Model of an ion on its second red and first blue sidebands: sixth level of a sector

A doublet (σz = ±1, σ₊ = σ₋† = |↑⟩⟨↓|) couples to an untruncated oscillator a. In units of a's quantum,
H = a†a + 1.5σz + 0.25(a²σ₊ + a†²σ₋) + (a†σ₊ + aσ₋).
Enclose the sixth-lowest eigenvalue E among the states that H connects to |0,↓⟩ (no quanta).

Bounds are rounded outwards (lower ones down, upper ones up). Gaps come from the printed numbers.

a²σ₊ annihilates |0,↓⟩, and a†σ₊ and a†²σ₋ alternately generate |0,↓⟩, |1,↑⟩, |3,↓⟩, |4,↑⟩, |6,↓⟩, …. In this chain d(n) = ⟨n|H|n⟩ and β(n) = ⟨n−1|H|n⟩², counting sites from 0.
|3j,↓⟩: d(2j) = 3j − 1.5, β(2j) = 0.0625(3j)(3j−1).
|3j+1,↑⟩: d(2j+1) = (3j+1) + 1.5 = 3j + 2.5, β(2j+1) = 3j+1.
Thus d = −1.5, 2.5, 1.5, 5.5, 4.5, 8.5, 7.5, 11.5, … and β = 0, 1, 0.375, 4, 1.875, 7, 4.5, 10, ….

For any weight q > 0, a link can lower the energy by at most qψ(n)² + (β/q)ψ(n−1)², by a completed square. So H ≥ diag R, with R(n) = d(n) − q(n) − β(n+1)/q(n+1) and q(0) = 0. For the tail, q(2j) = 0.25(3j) and q(2j+1) = 0.32(3j+1) give
R(2j) = 3j − 1.5 − 0.25(3j) − 3.125 = 2.25j − 4.625,
R(2j+1) = 3j + 2.5 − 0.32(3j+1) − 0.25(3j+2) = 1.29j + 1.68.
Beyond site 14, R(n) ≥ R(15) = 10.71 ≥ x = 6.589, so there the pivots of H − x, eliminated inwards by p(n) = d(n) − x − β(n+1)/p(n+1), are at least q(n). From q(15) = 7.04, rounding down:
p(14): 12.911 − 22/7.04 → 9.786
p(13): 13.911 − 26.25/9.786 → 11.228
p(12): 9.911 − 19/11.228 → 8.218
p(11): 10.911 − 19.125/8.218 → 8.583
p(10): 6.911 − 16/8.583 → 5.046
p(9): 7.911 − 13.125/5.046 → 5.309
p(8): 3.911 − 13/5.309 → 1.462
p(7): 4.911 − 8.25/1.462 → −0.732
p(6): 0.911 + 10/0.732 → 14.572
p(5): 1.911 − 4.5/14.572 → 1.602
p(4): −2.089 − 7/1.602 → −6.459
p(3): −1.089 + 1.875/6.459 → −0.799
p(2): −5.089 + 4/0.799 → −0.083
p(1): −4.089 + 0.375/0.083 → 0.429
p(0): −8.089 − 1/0.429 → −10.421
With five negative pivots, Sylvester's law of inertia allows at most five levels below x, so E ≥ 6.589.

Cutting the chain after site 14 can only raise each level (Ritz). At x = 6.591, rounding up:
p(14): 12.909 → 12.909
p(13): 13.909 − 26.25/12.909 → 11.876
p(12): 9.909 − 19/11.876 → 8.31
p(11): 10.909 − 19.125/8.31 → 8.608
p(10): 6.909 − 16/8.608 → 5.051
p(9): 7.909 − 13.125/5.051 → 5.311
p(8): 3.909 − 13/5.311 → 1.462
p(7): 4.909 − 8.25/1.462 → −0.733
p(6): 0.909 + 10/0.733 → 14.552
p(5): 1.909 − 4.5/14.552 → 1.6
p(4): −2.091 − 7/1.6 → −6.466
p(3): −1.091 + 1.875/6.466 → −0.801
p(2): −5.091 + 4/0.801 → −0.097
p(1): −4.091 + 0.375/0.097 → −0.225
p(0): −8.091 + 1/0.225 → −3.646
Six are negative, so E < 6.591.

Likewise, with more digits and enough sites to converge, for levels 1 to 7:
level | uncoupled | lower | upper
1 | −1.5 | −1.7438 | −1.7437
2 | 1.5 | 0.4526 | 0.4527
3 | 2.5 | 2.5648 | 2.5649
4 | 4.5 | 2.9461 | 2.9462
5 | 5.5 | 4.8327 | 4.8328
6 | 7.5 | 6.5905 | 6.5906
7 | 8.5 | 7.2214 | 7.2215
Levels 3 and 4 stay at least 0.381 apart.

Levels 5 to 7 have the mean spacing D ≈ 1.19. Each row is a separate certificate, whose pivots keep more digits than the worked ones.
last site kept | lower (pivots) | upper (chain cut there) | gap/D | time
5 | 2.12 (tail) | 9.92 | 6.6 | 4 ms
7 | 4.37 (tail) | 6.78 | 2.0 | 5 ms
9 | 6.52 | 6.66 | 0.12 | 4 ms
12 | 6.5873 | 6.5926 | 0.0045 | 3 ms
15 | 6.590478 | 6.590510 | 2.7e-5 | 5 ms
18 | 6.590500021 | 6.590500052 | 2.6e-8 | 5 ms
(tail): set by the least R further out.

The uncertified eigenvector's largest weights are 58.3% on |4,↑⟩, 10.9% on |12,↓⟩ and 9.4% on |3,↓⟩, with ⟨a†a⟩ ≈ 6.05 and ⟨σz⟩ ≈ 0.484.